Weighted clusters for the spin-1/2 Heisenberg model in a field on the J₁–J₂–J₃ triangular lattice, J = (1, 0.8, 0.5), h = 7

Spins 1/2 sit on the infinite J₁–J₂–J₃ triangular lattice. Its 2D cell has one site (A), and A(1,0) is A shifted by (1,0) cells. Each cell's nine bonds form three symmetry classes:
class 1, J₁ = 1: A–A(1,0), A–A(0,1), A–A(1,−1) (first neighbours, making a connected net)
class 2, J₂ = 0.8: A–A(1,1), A–A(2,−1), A–A(1,−2) (second neighbours, making separate nets)
class 3, J₃ = 0.5: A–A(2,0), A–A(0,2), A–A(2,−2) (third neighbours, making separate nets)
H = Σ J Sᵢ·Sⱼ − h Σ Sᶻᵢ counts each bond once, with h = 7 and ħ = 1. Bound the ground-state energy per site, e.

Bounds are rounded outwards (lower ones down, upper ones up), and a tiny safety margin can shift even round values. Gaps and percentages come from the printed numbers.

Let c₁, c₂, c₃ be the means of ⟨S·S⟩ over each class and m that of ⟨Sᶻ⟩ over the sites. Then e = 3c₁ + 2.4 c₂ + 1.5 c₃ − 7m. Let each bond take the field (35/69)|J| from each end. One bond splits by its total Sᶻ, with levels −0.75, 0.25, −71/276, 209/276 in class 1; −0.6, 0.2, −71/345, 209/345 in class 2; −0.375, 0.125, −71/552, 209/552 in class 3. Term by term, e ≥ −3 × 0.75 − 3 × 0.6 − 3 × 0.375 = −5.1750.

Any state bounds e from above. These repeat a unit along the given cell vectors, perhaps with commuting or disjoint gates on top, so that interval arithmetic can evaluate them on the infinite lattice.
optimized unit | repeated by | e ≤
five unentangled spins | (2,−3) (1,1) | −1.8216
five spins with 45 commuting gates exp(−iθSᶻSᶻ), one a bond, in local axes | (2,−3) (1,1) | −1.8349
one 16-site cluster | (4,−4) (2,2) | −1.8311
one 15-site cluster joined by three 4-site and one 3-site gate | (4,−3) (1,3) | −1.8354

For Anderson's cluster bound, spread one cell's total couplings, 3 for c₁, 2.4 for c₂, 1.5 for c₃ and −7 for m, over the matching terms in a cluster, to make an operator W. Averaged over its symmetry copies, ⟨W⟩ = e in the ground state, so e ≥ λ for its lowest eigenvalue λ. The weights can be tuned, and other terms added with weights that cancel over equivalent places, since neither changes that average. These are six of 50 clusters tried with tuned weights, each the best trade-off of bound and simplicity in its size range, except V, picked as a weaker contrast:
I, a 5-site simplex: A, A(0,1), A(2,0), A(1,1), A(1,−1)
II, A with six of its 18 neighbours: A, A(1,0), A(−1,0), A(0,1), A(0,−1), A(1,−1), A(−1,1)
III, A with eight of its 18 neighbours: A, A(−1,0), A(0,−1), A(−1,1), A(1,0), A(0,1), A(1,−1), A(−1,−1), A(−2,1)
IV, a 6-site simplex with six of its 30 neighbours: A, A(1,0), A(−1,0), A(0,−1), A(1,−1), A(1,−2), A(0,1), A(−1,1), A(−1,−1), A(0,−2), A(2,−1), A(2,−2)
V, a 6-site simplex with six of its 31 neighbours: A, A(0,1), A(2,0), A(1,1), A(1,−1), A(2,−1), A(0,−1), A(−1,1), A(0,2), A(2,1), A(3,−1), A(2,−2)
VI, a tetrahedron with ten of its 26 neighbours: A, A(1,0), A(0,1), A(1,1), A(2,−1), A(−1,2), A(2,0), A(1,−1), A(−1,1), A(0,2), A(−1,0), A(0,−1), A(2,1), A(1,2)

The table has certified lower bounds on e, with the number of free weights in brackets. The gap is from a row's best bound to the best trial state's energy, relative to that energy's magnitude, 1.8354.
cluster | sites | bonds by class | equal weights | tuned weights | added pair terms | added three-site terms | gap | seconds
I | 5 | 4+4+2 | −2.2501 | −2.1751 (5) | −2.1751 (11) | −2.1751 (24) | 19% | 0.3
II | 7 | 12+6+3 | −2.1251 | −1.9933 (2) | −1.9767 (4) | −1.9767 (8) | 7.7% | 1
III | 9 | 16+9+7 | −1.9906 | −1.9404 (21) | −1.9254 (55) | −1.9168 (200) | 4.4% | 2
IV | 12 | 24+15+12 | −2.1147 | −1.9124 (10) | −1.9062 (28) | −1.8974 (135) | 3.4% | 14
V | 12 | 18+12+15 | −2.1069 | −1.9603 (4) | −1.9576 (10) | −1.9400 (32) | 5.7% | 5
VI | 14 | 29+19+16 | −2.1911 | −1.9034 (21) | −1.8978 (65) | not run | 3.4% | 15
On IV, tuned weights close 72% of the gap from −2.1147, added pair terms 2.2% and added three-site terms 3.2%. The 9 sites of III beat the 12 of V by 0.0232.

Number the sites of V from 1 to 12. Each row's terms share its weight evenly.
for | terms | equal weight | mean in a ground state of that W | tuned weight
c₁ | 1–2, 1–5, 2–4, 3–4, 3–6, 5–6 | 1 | −0.035 | 2.24
c₁ | 1–7, 1–8, 2–8, 2–9, 3–10, 3–11, 4–9, 4–10, 5–7, 5–12, 6–11, 6–12 | 2 | 0.042 | 0.76
c₂ | 1–4, 1–6, 2–3, 2–5, 3–5, 4–6 | 1.2 | −0.215 | 2.3
c₂ | 7–8, 7–12, 8–9, 9–10, 10–11, 11–12 | 1.2 | 0.241 | 0.1
c₃ | 1–3, 2–6, 4–5 | 0.3 | 0.164 | 1.07
c₃ | 1–9, 1–12, 2–7, 2–10, 3–9, 3–12, 4–8, 4–11, 5–8, 5–11, 6–7, 6–10 | 1.2 | 0.082 | 0.43
m | 1, 2, 3, 4, 5, 6 | −3.5 | 0.185 | −6.3
m | 7, 8, 9, 10, 11, 12 | −3.5 | 0.481 | −0.7
Equal weights let m be 0.185 on site 1 but 0.481 on the equivalent site 7. Tuning gives these two terms the weights −1.1 and −0.12, and both means become 0.337 in a mixture of the tuned W's lowest states. For total Sᶻ = 2, 3, 4, 5, 6, W's lowest levels are −1.8995, −1.9377, −1.9607, −1.9593, −1.7750, and no other sector goes below the least of them. With these rounded weights, interval Cholesky factorization proves W ≥ −1.9607, so e ≥ −1.9607. The table's −1.9603 comes from a separate certificate, with the weights tuned to seven decimals.

That optimum still tells apart operators that the lattice makes equivalent. Added terms equalize the set below, the best of up to four tried, using one of the six further free weights.
added terms | mean beforehand | weight
SˣSˣ + SʸSʸ on 1–3, 2–6, 4–5 | 0.018 | 0.307
SˣSˣ + SʸSʸ on 1–9, 1–12, 2–7, 2–10, 3–9, 3–12, 4–8, 4–11, 5–8, 5–11, 6–7, 6–10 | 0.007 | −0.307
The eight earlier weights are now 2.198, 0.802, 2.287, 0.113, 0.75, 0.75, −6.12, −0.88. With this rounding, W ≥ −1.9581, so e ≥ −1.9581, a gain of 0.0026. The table's −1.9576 comes from a separate certificate, with all ten free weights tuned to seven decimals.

The best lower bound is the table's entry for IV with added three-site terms, whose certificate isn't printed. So −1.8974 ≤ e ≤ −1.8354, which is 0.0138 to 0.0758 below the unentangled state's −1.8216.
uncertified mean | optimum of cluster IV | best trial state | difference × coefficient in e
c₁ | 0.1286 | 0.1562 | 0.0828
c₂ | 0.0958 | 0.1460 | 0.1205
c₃ | 0.1044 | 0.1331 | 0.0431
m | 0.3814 | 0.4077 | −0.1841
The last column adds up to 0.0623, which differs from cluster IV's gap of 0.0620 owing to rounding.

Retuning cluster IV, without added terms, at other values of h gives these bounds, beside its uncertified means:
h | e ≥ | c₁ | c₂ | c₃ | m
1 | −0.7707 | −0.01 | −0.20 | −0.16 | 0.04
3 | −0.9335 | 0.02 | −0.18 | −0.09 | 0.14
5 | −1.3106 | 0.06 | −0.09 | −0.04 | 0.25
9 | −2.7751 | 0.25 | 0.25 | 0.25 | 0.50
11 | −3.7751 | 0.25 | 0.25 | 0.25 | 0.50
15 | −5.7751 | 0.25 | 0.25 | 0.25 | 0.50
Used as a trial state at another h, the original ground state has energy e + (−m)(h − 7), which can't be below that row's bound. Since e ≤ −1.8354, h = 9 gives m ≤ (−2.7751 + 1.8354)/(−2) ≤ 0.470 and h = 5 gives m ≥ (−1.3106 + 1.8354)/2 ≥ 0.262.